Building Bazley's bound for ¹A′, ³A′ and ³A″ in LiH₂³⁺ (isosceles triangle with apex angle 90°, R = 0.8 bohr)

Two electrons move in the continuum around fixed nuclei: Li and H(2) are each a distance R from H(1), at an angle of 90°, where R = 0.8. In atomic units Ĥ = h₁ + h₂ + 1/r₁₂, with h = −∇²/2 − 3/r_Li − 1/r_H(1) − 1/r_H(2). Energies omit the nuclear repulsion, 1/0.8 + 3/0.8 + 3/1.1314 ≈ 7.652. The point group is Cs, with Li at (0.36, 0, 0), H(1) at (−0.36, −0.36, 0) and H(2) at (−0.72, 0.36, 0). In each of the sectors ¹A′ (totally symmetric), ³A′ and ³A″ (transforming like z), the levels are E₀ ≤ E₁ ≤ …, with each multiplet counted once. Which configurations carry the lower bound on E₀?

Bounds are rounded outwards (lower ones down, upper ones up). Gaps and percentages come from the printed numbers.

The states of h below −0.61 are counted by the eigenvalues above 1 of its Birman–Schwinger kernel. Expanding that in 1950 Sturmians, with a bound on the rest, shows that eigenvalue number 31 is at most 0.933, so there are only 30: 20×a′ + 10×a″. Gaussian orbitals |i⟩ approximate those, and 8×a′ + 4×a″ more, marked °, allow for correlation. Bounds on their residuals prove h ≥ Σ eᵢ|i⟩⟨i| − 0.61(1 − P), where P projects on all 42. These are the main ones used below, with their radius about the centre of charge, their mean inverse distance from each kind of centre (which shows where they sit) and their e:

orbital | √⟨r²⟩ | ⟨1/r_Li⟩ | ⟨1/r_H(1)⟩ | ⟨1/r_H(2)⟩ | e
1a′ | 0.625 | 2.95 | 1.39 | 0.97 | −6.714
2a′ | 1.06 | 1.23 | 1.43 | 1.48 | −3.503
3a′ | 1.28 | 0.97 | 1.05 | 0.92 | −2.728
1a″ | 1.35 | 0.95 | 0.87 | 0.76 | −2.558
4a′ | 1.8 | 0.88 | 0.66 | 0.55 | −2.197
5a′ | 2.2 | 0.63 | 0.64 | 0.69 | −1.512
6a′ | 2.4 | 0.56 | 0.58 | 0.61 | −1.451
2a″ | 2.3 | 0.56 | 0.55 | 0.56 | −1.395
4a″ | 3.1 | 0.47 | 0.44 | 0.40 | −1.218
10a′ | 3.6 | 0.43 | 0.36 | 0.32 | −1.089
10a″ | 5.4 | 0.27 | 0.26 | 0.25 | −0.709
20a′ | 6.1 | 0.26 | 0.23 | 0.21 | −0.650
11a″° | 3.3 | 0.72 | 0.55 | 0.49 | −0.259
26a′° | 2.3 | 1.86 | 1.01 | 0.78 | 0.200
14a″° | 1.1 | 1.93 | 1.15 | 0.90 | 1.987

Without repulsion a configuration has its bare energy, the sum of its e. A state with an electron outside P is only known to lie above −6.714 − 0.61 = −7.324, a ceiling on every bound from these orbitals. Bazley's projection restores part of the repulsion: by Cauchy–Schwarz, 1/r₁₂ is at least the operator that is (Q r₁₂ Q)⁻¹ on a set Q of configurations and 0 elsewhere, so that replacement lowers every level. A bound is set either by an eigenvalue of the matrix inside Q or by something left outside. Q starts from the lowest configuration. Each later step adds the lowest one outside if that holds the bound down, and otherwise the one that gains most at that step. The first few give a certificate: with their bare energies D on a diagonal and a rounded matrix M ≥ Q r₁₂ Q, completing squares in D + M⁻¹ − x leaves as many negative ones as there are eigenvalues below x. That is done with the exact M⁻¹ and shown rounded, without terms under 0.0005, and rounding M and x can leave it a little below the table's row for the same configurations. The conclusions use each table's last row, and not these short certificates.

¹A′ has 28·29/2 (a′⊗a′) + 14·15/2 (a″⊗a″) = 511 configurations. From above, 256 correlated Gaussians give −11.7049, which leaves 1.7231 to recover from bare (1a′)².

added to Q | its bare energy | bound set by | E₀ ≥ | recovered
(1a′)² | −6.714 − 6.714 = −13.428 | Q's matrix | −12.054 | 79.7%
1a′ 4a′ | −6.714 − 2.197 = −8.911 | Q's matrix | −12.021 | 81.7%
1a′ 26a′° | −6.714 + 0.200 = −6.514 | Q's matrix | −11.999 | 82.9%
1a′ 2a′ | −6.714 − 3.503 = −10.217 | Q's matrix | −11.978 | 84.2%
1a′ 10a′ | −6.714 − 1.089 = −7.803 | Q's matrix | −11.963 | 85.0%
1a′ 20a′ | −6.714 − 0.650 = −7.364 | Q's matrix | −11.946 | 86.0%
(2a′)² | −3.503 − 3.503 = −7.006 | Q's matrix | −11.938 | 86.5%
all 511 |  | Q's matrix | −11.815 | 93.6%

For the first three, with x = −12.002:

rows of M | rows of M⁻¹, to four decimals | diagonal of D + M⁻¹ − x
0.729  −0.185  −0.115 | 1.4382  0.1803  0.1313 | 0.0122
−0.185  1.670  −0.267 | 0.1803  0.6376  0.1174 | 3.7286
−0.115  −0.267  1.626 | 0.1313  0.1174  0.6436 | 6.1316

The quadratic form is about 6.132(v₃ + 0.021v₁ + 0.019v₂)² + 3.726(v₂ + 0.048v₁)² + 0.0009v₁². Outside Q nothing is below 1a′ 2a′ at −10.217, so E₀ ≥ −12.002, against the table's −11.999.

³A′ has 28·27/2 (a′⊗a′) + 14·13/2 (a″⊗a″) = 469 configurations. From above, 256 correlated Gaussians give −9.3532, which leaves 0.8638 to recover from bare 1a′ 2a′.

added to Q | its bare energy | bound set by | E₀ ≥ | recovered
1a′ 2a′ | −6.714 − 3.503 = −10.217 | Q's matrix | −9.450 | 88.8%
1a′ 5a′ | −6.714 − 1.512 = −8.226 | 1a′ 3a′ | −9.442 | 89.7%
1a′ 3a′ | −6.714 − 2.728 = −9.442 | Q's matrix | −9.441 | 89.8%
2a′ 4a′ | −3.503 − 2.197 = −5.700 | Q's matrix | −9.432 | 90.9%
2a′ 26a′° | −3.503 + 0.200 = −3.303 | Q's matrix | −9.428 | 91.3%
1a′ 6a′ | −6.714 − 1.451 = −8.165 | Q's matrix | −9.424 | 91.8%
2a′ 10a′ | −3.503 − 1.089 = −4.592 | Q's matrix | −9.421 | 92.2%
all 469 |  | Q's matrix | −9.369 | 98.2%

For the first three, with x = −9.442:

rows of M | rows of M⁻¹, to four decimals | diagonal of D + M⁻¹ − x
1.304  −0.211  −0.030 | 0.7793  0.0744  0.0159 | 0.0043
−0.211  2.207  0.019 | 0.0744  0.4603  −0.0047 | 1.6763
−0.030  0.019  1.385 | 0.0159  −0.0047  0.7224 | 0.7224

The quadratic form is about 1.676(v₂ + 0.044v₁ − 0.003v₃)² + 0.722(v₃ + 0.022v₁)² + 0.0006v₁². Outside Q nothing is below 1a′ 4a′ at −8.911, so E₀ ≥ −9.442, against the table's −9.441.

³A″ has 28·14 (a′⊗a″) = 392 configurations. From above, 256 correlated Gaussians give −8.4824, which leaves 0.7896 to recover from bare 1a′ 1a″.

added to Q | its bare energy | bound set by | E₀ ≥ | recovered
1a′ 1a″ | −6.714 − 2.558 = −9.272 | Q's matrix | −8.568 | 89.2%
1a′ 4a″ | −6.714 − 1.218 = −7.932 | Q's matrix | −8.554 | 90.9%
1a″ 4a′ | −2.558 − 2.197 = −4.755 | Q's matrix | −8.547 | 91.8%
1a′ 11a″° | −6.714 − 0.259 = −6.973 | Q's matrix | −8.542 | 92.5%
1a′ 10a″ | −6.714 − 0.709 = −7.423 | Q's matrix | −8.535 | 93.3%
1a′ 14a″° | −6.714 + 1.987 = −4.727 | Q's matrix | −8.530 | 94.0%
1a′ 2a″ | −6.714 − 1.395 = −8.109 | Q's matrix | −8.528 | 94.2%
all 392 |  | Q's matrix | −8.494 | 98.5%

For the first three, with x = −8.548:

rows of M | rows of M⁻¹, to four decimals | diagonal of D + M⁻¹ − x
1.421  −0.358  −0.185 | 0.7339  0.0896  0.0584 | 0.0099
−0.358  2.904  0.043 | 0.0896  0.3554  0.0006 | 0.9714
−0.185  0.043  2.260 | 0.0584  0.0006  0.4472 | 4.2402

The quadratic form is about 4.240(v₃ + 0.014v₁)² + 0.971(v₂ + 0.092v₁)² + 0.0008v₁². Outside Q nothing is below 1a′ 2a″ at −8.109, so E₀ ≥ −8.548, against the table's −8.547.

Taking out of the full Q every configuration with an orbital of one symmetry lowers the bounds by:

orbitals | ¹A′ | ³A′ | ³A″
a′ | 1.613 (to bare (1a′)²) | 0.848 (to bare 1a′ 2a′) | 0.778 (to bare 1a′ 1a″)
a″ | 0.027 | 0.005 | 0.778 (to bare 1a′ 1a″)

The full bounds took 20 s. In the vector that attains each (uncertified), the slack comes from the projected repulsion and from replacing h by e. Those two parts reach from the unrounded bound up to that vector's own true energy, and so need not add up to the gap to the Gaussians' upper bound. That gap is also given relative to the ionization energy (the ion's ground energy, from a separate trial function, less this level's upper bound: −6.712 + 11.704 = 4.992 for ¹A′, −6.712 + 9.353 = 2.641 for ³A′, −6.712 + 8.482 = 1.770 for ³A″).

sector | leading weights | true − projected repulsion | ⟨h₁ + h₂⟩ − bare | gap
¹A′ | (1a′)² 0.982, 1a′ 2a′ 0.0079, 1a′ 4a′ 0.0050 | 1.6379 − 1.5269 = 0.1110 | 0.0120 | 0.1101 (2.2%)
³A′ | 1a′ 2a′ 0.988, 1a′ 5a′ 0.0037, 1a′ 6a′ 0.0018 | 0.8286 − 0.8191 = 0.0095 | 0.0094 | 0.0158 (0.60%)
³A″ | 1a′ 1a″ 0.972, 1a′ 4a″ 0.018, 1a′ 2a″ 0.0034 | 0.7418 − 0.7339 = 0.0079 | 0.0050 | 0.0116 (0.66%)